Anticommuting sets for the Majorana–Hubbard model on a graph of six sites and eight bonds

The γᵢ are Hermitian, with γᵢγⱼ + γⱼγᵢ = 2δᵢⱼ, and act on 8 states, of both fermion parities. A string is a Hermitian product such as iγ₁γ₂, and squares to 1. Enclose the lowest eigenvalue E₀ of
  (a) H = 3iγ₁γ₂ − iγ₂γ₃ − iγ₂γ₄ − 2iγ₃γ₅ − 2iγ₃γ₆ − 2iγ₄γ₅ − 2iγ₄γ₆ + 3iγ₅γ₆ + 2γ₂γ₃γ₄γ₅ + 2γ₂γ₃γ₄γ₆
  (b) H = iγ₁γ₂ + iγ₂γ₃ + iγ₂γ₄ + iγ₃γ₅ + iγ₃γ₆ + iγ₄γ₅ + iγ₄γ₆ + iγ₅γ₆ + 2γ₂γ₃γ₄γ₅ + 2γ₂γ₃γ₄γ₆

Bounds are rounded outwards (lower ones down, upper ones up). Percentages come from the rounded numbers as printed.

(a) Giving each term its own lowest eigenvalue, E₀ ≥ −20. These terms anticommute:
  iγ₁γ₂ with iγ₂γ₃, iγ₂γ₄, γ₂γ₃γ₄γ₅, γ₂γ₃γ₄γ₆
  iγ₂γ₃ with iγ₂γ₄, iγ₃γ₅, iγ₃γ₆
  iγ₂γ₄ with iγ₄γ₅, iγ₄γ₆
  iγ₃γ₅ with iγ₃γ₆, iγ₄γ₅, iγ₅γ₆, γ₂γ₃γ₄γ₆
  iγ₃γ₆ with iγ₄γ₆, iγ₅γ₆, γ₂γ₃γ₄γ₅
  iγ₄γ₅ with iγ₄γ₆, iγ₅γ₆, γ₂γ₃γ₄γ₆
  iγ₄γ₆ with iγ₅γ₆, γ₂γ₃γ₄γ₅
  iγ₅γ₆ with γ₂γ₃γ₄γ₅, γ₂γ₃γ₄γ₆
  γ₂γ₃γ₄γ₅ with γ₂γ₃γ₄γ₆
A sum Σ aP of mutually anticommuting strings squares to Σ a², so it is at least −√(Σ a²). Splitting the terms into such groups,
  3iγ₁γ₂ − iγ₂γ₃ − iγ₂γ₄ ≥ −√(9 + 1 + 1) = −√11
  −2iγ₃γ₅ − 2iγ₄γ₅ + 2γ₂γ₃γ₄γ₆ ≥ −√(4 + 4 + 4) = −2√3
  2γ₂γ₃γ₄γ₅ − 2iγ₃γ₆ − 2iγ₄γ₆ + 3iγ₅γ₆ ≥ −√(4 + 4 + 4 + 9) = −√21
and E₀ ≥ −2√3 − √11 − √21 ≥ −11.3634.

Putting a = ⟨P⟩ gives Σ⟨P⟩² ≤ 1 on any such set. These inequalities can be added with weights, even where the sets overlap. The weighted sets
  2 × {iγ₁γ₂, iγ₂γ₃, iγ₂γ₄}
  1 × {iγ₁γ₂, γ₂γ₃γ₄γ₅, γ₂γ₃γ₄γ₆}
  3 × {iγ₃γ₅, iγ₄γ₅, iγ₅γ₆, γ₂γ₃γ₄γ₆}
  3 × {iγ₃γ₆, iγ₄γ₆, iγ₅γ₆, γ₂γ₃γ₄γ₅}
add up to 3⟨iγ₁γ₂⟩² + 2⟨iγ₂γ₃⟩² + 2⟨iγ₂γ₄⟩² + 3⟨iγ₃γ₅⟩² + 3⟨iγ₃γ₆⟩² + 3⟨iγ₄γ₅⟩² + 3⟨iγ₄γ₆⟩² + 6⟨iγ₅γ₆⟩² + 4⟨γ₂γ₃γ₄γ₅⟩² + 4⟨γ₂γ₃γ₄γ₆⟩² ≤ 9. By Cauchy–Schwarz, with each squared coupling divided by its coefficient in that sum,
  ⟨H⟩² ≤ 9·(9/3 + 1/2 + 1/2 + 4/3 + 4/3 + 4/3 + 4/3 + 9/6 + 4/4 + 4/4) = 231/2,
so E₀ ≥ −√462/2 ≥ −10.7471.

For an upper bound, start from the uniform mixture with iγ₁γ₂ = iγ₅γ₆ = −1. With c = cos θ and s = sin θ, U = exp(iθG/2) has U†PU = cP + i·sPG if P anticommutes with G. Apply U in turn for
  G = iγ₄γ₆, c₁ = 4/5, s₁ = −3/5
  G = iγ₁γ₃, c₂ = 4/5, s₂ = 3/5
  G = iγ₄γ₅, c₃ = 21/29, s₃ = 20/29
  G = iγ₃γ₆, c₄ = 24/25, s₄ = −7/25
Only products of the fixed strings have nonzero means in the starting state, so ⟨iγ₁γ₂⟩ = −c₂ = −4/5, ⟨iγ₂γ₃⟩ = s₂c₄ = 72/125, ⟨iγ₂γ₄⟩ = ⟨iγ₃γ₆⟩ = 0, ⟨iγ₃γ₅⟩ = −c₁c₃s₄ = 588/3625, ⟨iγ₄γ₅⟩ = −s₁ = 3/5, ⟨iγ₄γ₆⟩ = c₁s₃c₄ = 384/725, ⟨iγ₅γ₆⟩ = −c₁c₃c₄ = −2016/3625, ⟨γ₂γ₃γ₄γ₅⟩ = s₁s₂c₄ = −216/625, ⟨γ₂γ₃γ₄γ₆⟩ = −c₁s₂s₃ = −48/145. This gives ⟨H⟩ = 3·(−4/5) − 72/125 − 2·(588/3625) − 2·(3/5) − 2·(384/725) + 3·(−2016/3625) + 2·(−216/625) + 2·(−48/145) ≤ −8.5814.

Hence −10.7471 ≤ E₀ ≤ −8.5814, a gap of 25% of the trial energy's depth below the spectrum's mean (at 0). Numerically (uncertified) E₀ ≈ −9.1293, so the lower bound has 75% of the slack.

(b) Term by term, E₀ ≥ −12. Grouping the terms,
  iγ₁γ₂ + iγ₂γ₃ + iγ₂γ₄ ≥ −√(1 + 1 + 1) = −√3
  iγ₃γ₅ + iγ₄γ₅ + 2γ₂γ₃γ₄γ₆ ≥ −√(1 + 1 + 4) = −√6
  2γ₂γ₃γ₄γ₅ + iγ₃γ₆ + iγ₄γ₆ + iγ₅γ₆ ≥ −√(4 + 1 + 1 + 1) = −√7
and E₀ ≥ −√3 − √6 − √7 ≥ −6.8273.

The weighted sets
  3 × {iγ₁γ₂, iγ₂γ₃, iγ₂γ₄}
  2 × {iγ₁γ₂, γ₂γ₃γ₄γ₅, γ₂γ₃γ₄γ₆}
  4 × {iγ₃γ₅, iγ₄γ₅, iγ₅γ₆, γ₂γ₃γ₄γ₆}
  4 × {iγ₃γ₆, iγ₄γ₆, iγ₅γ₆, γ₂γ₃γ₄γ₅}
add up to 5⟨iγ₁γ₂⟩² + 3⟨iγ₂γ₃⟩² + 3⟨iγ₂γ₄⟩² + 4⟨iγ₃γ₅⟩² + 4⟨iγ₃γ₆⟩² + 4⟨iγ₄γ₅⟩² + 4⟨iγ₄γ₆⟩² + 8⟨iγ₅γ₆⟩² + 6⟨γ₂γ₃γ₄γ₅⟩² + 6⟨γ₂γ₃γ₄γ₆⟩² ≤ 13. By Cauchy–Schwarz,
  ⟨H⟩² ≤ 13·(1/5 + 1/3 + 1/3 + 1/4 + 1/4 + 1/4 + 1/4 + 1/8 + 4/6 + 4/6) = 1729/40,
so E₀ ≥ −6.5746.

For an upper bound, start from the state with iγ₁γ₂ = iγ₃γ₅ = iγ₄γ₆ = −1. Apply U in turn for
  G = iγ₂γ₅, c₁ = 3/5, s₁ = 4/5
  G = iγ₁γ₄, c₂ = 4/5, s₂ = 3/5
  G = γ₁γ₃γ₄γ₆, c₃ = 24/25, s₃ = −7/25
  G = iγ₄γ₅, c₄ = 24/25, s₄ = 7/25
Then ⟨iγ₁γ₂⟩ = −c₁c₂c₃ − s₁c₂s₃ = −176/625, ⟨iγ₂γ₃⟩ = −s₁c₃ + c₁s₃ = −117/125, ⟨iγ₂γ₄⟩ = c₁s₂c₃c₄ + s₁s₂s₃c₄ = 3168/15625, ⟨iγ₃γ₅⟩ = −c₁c₃c₄ − s₁s₃c₄ = −1056/3125, ⟨iγ₃γ₆⟩ = 0, ⟨iγ₄γ₅⟩ = −s₁s₂c₃ + c₁s₂s₃ = −351/625, ⟨iγ₄γ₆⟩ = −c₂c₄ = −96/125, ⟨iγ₅γ₆⟩ = −c₂s₄ = −28/125, ⟨γ₂γ₃γ₄γ₅⟩ = −s₂ = −3/5, ⟨γ₂γ₃γ₄γ₆⟩ = −s₁c₂c₃c₄ + c₁c₂s₃c₄ = −11232/15625. This gives ⟨H⟩ = −176/625 − 117/125 + 3168/15625 − 1056/3125 − 351/625 − 96/125 − 28/125 + 2·(−3/5) + 2·(−11232/15625) ≤ −5.5440.

Hence −6.5746 ≤ E₀ ≤ −5.5440, a gap of 19% of the trial energy's depth below the spectrum's mean (at 0). Numerically E₀ ≈ −5.5527, so the lower bound has over 99% of the slack.